Temple and Schur bounds for Cu₄ as a cubane

All 4 sites are Cu²⁺ (s = 1/2). H = Σ J Sᵢ·Sⱼ over 6 bonds (model values, cm⁻¹):
J = 100 on 2–3
J = 45 on 2–4
J = 40 on 1–4, 3–4
J = −20 on 1–2, 1–3
Bound E(S), the lowest energy of total spin S, and find the ground state's spin.

Bounds are rounded outwards (lower ones down, upper ones up), and the squared elements w and the terms of Schur's sum are rounded up. Errors and differences come from the printed numbers.

With S(…) summing spins, H is H₀ = 100 S₂·S₃ − 20 S₁·S(2,3) + 40 S(1,2,3)·S₄ plus V = 5 S₂·S₄. If S(2,3) and S(1,2,3) have spins a and b, H₀ has Kambe's levels ε = 60 a(a+1) − 30 b(b+1) + 20 S(S+1) − 82.5. Also 5 S₂·S₄ ≥ −5×(1/2)×(1/2 + 1) = −3.75.

By Weyl, a sector's nth level is at least its nth ε − 3.75; ρ is this bound for n = 2. Its first Kambe state has ⟨H⟩ = η ≥ E, where each bond of V adds J × projection factors × the dot product of the groups it joins. V's squared elements w to other states follow from 6j symbols, and only nonzero ones are listed. Temple gives E ≥ η − Σw/(ρ − η) if η < ρ. The Schur complement gives E ≥ L if L < ρ and Σ w/(ε − 3.75 − L) ≤ η − L.

S = 1, 3 multiplets: (a, b) = (0, 1/2) at ε = −65, (1, 3/2) at −35, (1, 1/2) at 55.
  η = −65 + 0 = −65, and ρ = −38.75.
  To (1, 3/2) at −35: w = 5²×1/6 < 4.1667
  To (1, 1/2) at 55: w = 5²×1/48 < 0.52084
  Temple: E ≥ −65 − 4.68754/26.25 ≥ −65.179.
  Schur: L = −65.1623 works, as 4.1667/26.4123 + 0.52084/116.4123 ≤ 0.15776 + 0.00448 = 0.16224 ≤ 0.1623.

S = 0, 2 multiplets: (a, b) = (0, 1/2) at ε = −105, (1, 1/2) at 15.
  η = −105 + 0 = −105, and ρ = 11.25.
  To (1, 1/2) at 15: w = 5²×3/16 = 4.6875
  Temple: E ≥ −105 − 4.6875/116.25 ≥ −105.041.
  Schur: L = −105.041 works, as 4.6875/116.291 ≤ 0.0404 ≤ 0.041.

Diagonalization certifies −65.15383 ≤ E(1) ≤ −65.15382. Errors from that upper end, relative to η − E ≈ −65 + 65.15382 = 0.15382, with Schur and Ritz keeping the lowest Kambe states exactly:
  Weyl: ≥ −68.75 (2338%)
  Temple: ≥ −65.179 (16%)
  1 state: ≥ −65.1623 (5.5%), ≤ −65 (100%)
  2 states: ≥ −65.15404 (0.14%), ≤ −65.1484 (3.5%)
Second-order perturbation theory, −65 − 4.1667/30 − 0.52084/120 ≈ −65.143, is too high by 7.0% of η − E.

For other spins Weyl gives E(2) ≥ 41.25 from (1, 3/2). So S = 0 is lowest, by between −65.15383 + 105 = 39.84617 and −65.15382 + 105.041 = 39.88718 cm⁻¹.